Four pairs in 12 random-matrix levels, with constant pairing

A grain has 12 twofold levels at ε₁, …, ε₁₂ = 0, 1.8, 2.4, 3.5, 4.6, 5.2, 6.3, 7.2, 8.5, 9.3, 10.3, 11. With b_i† creating a pair in level i and n_i = b_i†b_i = 0 or 1, H = Σ 2ε_i n_i − Σ G_ij b_i†b_j, where G_ij = 0.5 for all i and j. Bound the lowest energy E of 8 electrons that are all paired (495 states).

Bounds are rounded outwards (lower ones down, upper ones up). Gaps come from the printed numbers.

The best single filling of four levels gives E ≤ 15.4 − 2 = 13.4. Second-order perturbation theory lowers that by 0.5²/2.2 + 0.5²/3.4 + 0.5²/4.4 + 0.5²/5.6 + … (32 terms) ≈ 0.912, to 12.488, which the bounds below show to be over E. ⟨H⟩ is linear in the positive matrix P_ij = ⟨b_i†b_j⟩ of trace 4, and a single pair's energies are ≥ −1.04, 2.59, 4.36, 6.46, …, so E ≥ 4·(−1.04) = −4.16. Yang's cap of 4·9/12 = 3 on P's eigenvalues gives E ≥ 3·(−1.04) + 1·2.59 ≥ −0.53.

Projected BCS gives E ≤ 11.441 and diagonalization gives E ≤ 11.376, a gain of 2.024 on the single filling, and gaps are shares of that. Minimizing ⟨H⟩ under more and more conditions that every state obeys (⪰ 0 marks a Gram matrix) gives lower bounds:
(1) P ⪰ 0, ⟨n_i⟩ ≤ 1 and Σ⟨n_i⟩ = 4 (78 moments, 30 ms): E ≥ 2.583, gap 434%. This optimum has |P(1,2)| = 1.00, above √((1 − ⟨n₁⟩)(1 − ⟨n₂⟩)) = √((1 − 1.00)(1 − 1.00)), which (2) forbids.
(2) Holes, ⟨b_i b_j†⟩ ⪰ 0 (78 moments, 40 ms): E ≥ 10.241, gap 56%.
(3) Positive density matrices for all 66 sets of two levels (144 moments, 0.2 s): E ≥ 10.241, no gain to these digits.
(4) ⟨n_i n_j⟩ ⪰ 0 and Σ_j ⟨n_i n_j⟩ = 4⟨n_i⟩ (144 moments, 0.2 s): E ≥ 11.260, gap 5.7%.
(5) The 24 matrices ⟨m b_i†b_j + (1 − m) b_j b_i†⟩ ⪰ 0, with m = n_k or 1 − n_k and i, j ≠ k (144 moments, 0.3 s): E ≥ 11.260, no gain to these digits.
(6) Both halves of (5) separately, with Σ_(k≠i,j) ⟨n_k b_i†b_j⟩ = 3 P_ij for i ≠ j (804 moments, 0.8 s): E ≥ 11.281, gap 4.7%.
At (5), dropping (2) gives 11.244, (3) gives 10.351 and (4) gives 10.846.

Some of the moments at some of these optima (uncertified), beside the trial states':
optimum | (1) | (2) | (4) | (6) | projected BCS | diagonalization
⟨n₁⟩ | 1.00 | 0.87 | 0.96 | 0.96 | 0.96 | 0.96
⟨n₂⟩ | 1.00 | 0.63 | 0.91 | 0.90 | 0.91 | 0.91
⟨n₃⟩ | 1.00 | 0.54 | 0.87 | 0.87 | 0.87 | 0.87
⟨n₄⟩ | 0.42 | 0.52 | 0.70 | 0.71 | 0.72 | 0.72
⟨n₅⟩ | 0.19 | 0.49 | 0.22 | 0.22 | 0.21 | 0.22
⟨n₆⟩ | 0.13 | 0.44 | 0.14 | 0.14 | 0.13 | 0.13
⟨n₇⟩ | 0.08 | 0.20 | 0.07 | 0.07 | 0.07 | 0.07
⟨n₈⟩ | 0.06 | 0.12 | 0.05 | 0.05 | 0.04 | 0.04
⟨n₁₂⟩ | 0.02 | 0.03 | 0.01 | 0.01 | 0.01 | 0.01
P(4,1) | 0.65 | 0.24 | 0.09 | 0.09 | 0.10 | 0.09
P(4,3) | 0.65 | 0.47 | 0.16 | 0.16 | 0.17 | 0.16
P(4,5) | 0.28 | 0.50 | 0.34 | 0.32 | 0.28 | 0.30
P(4,6) | 0.24 | 0.47 | 0.25 | 0.25 | 0.23 | 0.24
P(4,12) | 0.10 | 0.12 | 0.07 | 0.07 | 0.08 | 0.07
P's top eigenvalue | 4.00 | 3.01 | 1.64 | 1.64 | 1.60 | 1.60

So E is 11.281 to 11.376, with the lower bound from step (6), whose own certificate isn't printed. Other sectors are bounded by separate runs of step (6) and of the trial states. With levels 4 and 5 blocked by single electrons (energy 3.5 + 4.6) and three pairs in the rest, the total is 14.335 to 14.343. Breaking that pair changes the energy by 2.959 to 3.062, against 1.1 without interaction. With levels 3 and 5 blocked by single electrons (energy 2.4 + 4.6) and three pairs in the rest, the total is 15.281 to 15.294. Breaking that pair changes the energy by 3.905 to 4.013, against 2.2 without interaction.